The vorticity at which a superconducting ring nucleates in a non-uniform field

The linearized Ginzburg–Landau operator H = (−i∇ − A)² + 4r² acts on the continuum ring 2/3 < r < 1, with ∂ψ/∂r = 0 at r = 2/3 and ∂ψ/∂r = 0 at r = 1. The field is B = 10 − 16r², in the hole too, so A_φ = 5r − 4r³. Which angular factor e^(imφ) has the lowest level E, and what is E?

Bounds are rounded outwards (lower ones down, upper ones up). Gaps come from the printed numbers.

The enclosed flux is Φ = 5r² − 4r⁴ quanta, and sector m has the potential (m − Φ)²/r² + 4r². Since 1 ≤ Φ ≤ 1.5625, any m < 1 or m > 2 has a higher potential everywhere than the nearer of those two, and can't be lowest. Put r = 2/3 + (1/3)x and call the radial function f(x). For f > 0 obeying the boundary conditions, a sector's lowest level lies within the range of Hf/f (Barta). When its numerator and denominator are expanded in x^j(1 − x)^(n − j), with n the larger degree, Hf/f is a weighted mean of the ratios of their coefficients. Numerical solutions suggest separating the sectors at 3.3.

m = 1: Hf = [−(26244 + 26244x + 6561x²)f″ − (13122 + 6561x)f′ + (6409 + 14008x + 6910x² − 4952x³ − 683x⁴ + 2848x⁵ + 1432x⁶ + 256x⁷ + 16x⁸)f]/(2916 + 2916x + 729x²), with f′(1) = 0 and f′(0) = 0.
  f = 69 − 4x² + 5x³ − 3x⁴ + x⁵, f′ = −8x + 15x² − 12x³ + 5x⁴,
  Hf/f = (652173 + 494160x + 516764x² − 83552x³ − 299516x⁴ + 51230x⁵ + 70058x⁶ + 24623x⁷ + 6713x⁸ − 3091x⁹ − 232x¹⁰ + 744x¹¹ + 208x¹² + 16x¹³)/(201204 + 201204x + 38637x² + 2916x³ + 2916x⁴ − 2187x⁵ + 729x⁶ + 729x⁷).
The ratios are 652173/201204 ≈ 3.24, 8972409/2816856 ≈ 3.19, 57316178/18146997 ≈ 3.16, 224736890/71251731 ≈ 3.15, 602305879/190282851 ≈ 3.17, 1162817657/365075910 ≈ 3.19, 1660706790/517807971 ≈ 3.21, 1773721881/549830754 ≈ 3.23, 1415166768/437152869 ≈ 3.24, 832598028/257070186 ≈ 3.24, 351185058/108696816 ≈ 3.23, 100687293/31299615 ≈ 3.22, 17631594/5502492 ≈ 3.20, 1430298/446148 ≈ 3.21, all below 3.3.

m = 2: Hf = [−(26244 + 26244x + 6561x²)f″ − (13122 + 6561x)f′ + (7300 + 5584x + 15172x² + 232x³ − 35x⁴ + 2848x⁵ + 1432x⁶ + 256x⁷ + 16x⁸)f]/(2916 + 2916x + 729x²).
  f = 131 − 7x² + 2x³ + 2x⁴, f′ = −14x + 6x² + 8x³,
  Hf/f = (1323716 + 967700x + 1096624x² − 847026x³ − 294973x⁴ + 412976x⁵ + 218645x⁶ + 13994x⁷ − 2302x⁸ + 6768x⁹ + 3264x¹⁰ + 544x¹¹ + 32x¹²)/(381996 + 381996x + 75087x² − 14580x³ + 6561x⁴ + 7290x⁵ + 1458x⁶).
The ratios are 1323716/381996 ≈ 3.465, 16852292/4965948 ≈ 3.394, 99106580/29488779 ≈ 3.361, 354560234/105785190 ≈ 3.352, 856339793/255371616 ≈ 3.353, 1466879208/437144850 ≈ 3.356, 1824182073/544226202 ≈ 3.352, 1658564316/496637082 ≈ 3.340, 1095299577/329814180 ≈ 3.321, 513778788/155505906 ≈ 3.304, 163286523/49434219 ≈ 3.303, 31803354/9517824 ≈ 3.341, 2899962/839808 ≈ 3.453, all above 3.3.

So the ground state has m = 1. Polynomials fitted to flatten Hf/f about the numerical energies, checked exactly, for it and for m = 2, which lies about 0.153 higher:
degree | E ≥ | E ≤ | m = 2 level ≥ | ≤ | E's gap/splitting | seconds
3 | 3.03 | 3.31 | 3.19 | 3.75 | 1.8 | 0.01
4 | 3.14 | 3.28 | 3.334 | 3.388 | 0.92 | 0.02
6 | 3.20520 | 3.20600 | 3.35855 | 3.35950 | 0.0052 | 0.02
8 | 3.2055928 | 3.2055981 | 3.3590049 | 3.3590142 | 3.5e-5 | 0.03
11 | 3.205595339 | 3.205595393 | 3.35900945 | 3.35900961 | 3.5e-7 | 0.06

The candidate sectors' lowest levels are about 3.206 (m = 1) and 3.359 (m = 2).

The lowest sector as B is scaled:
factor | m | lower | upper
0.3 | 0 | 3.1630 | 3.1631
0.55 | 1 | 2.9536 | 2.9537
0.85 | 1 | 2.9824 | 2.9825
1 | 1 | 3.2055 | 3.2056
1.1 | 2 | 3.1613 | 3.1614
So E is lower at factor 0.55 than at 0.3, although the field is stronger.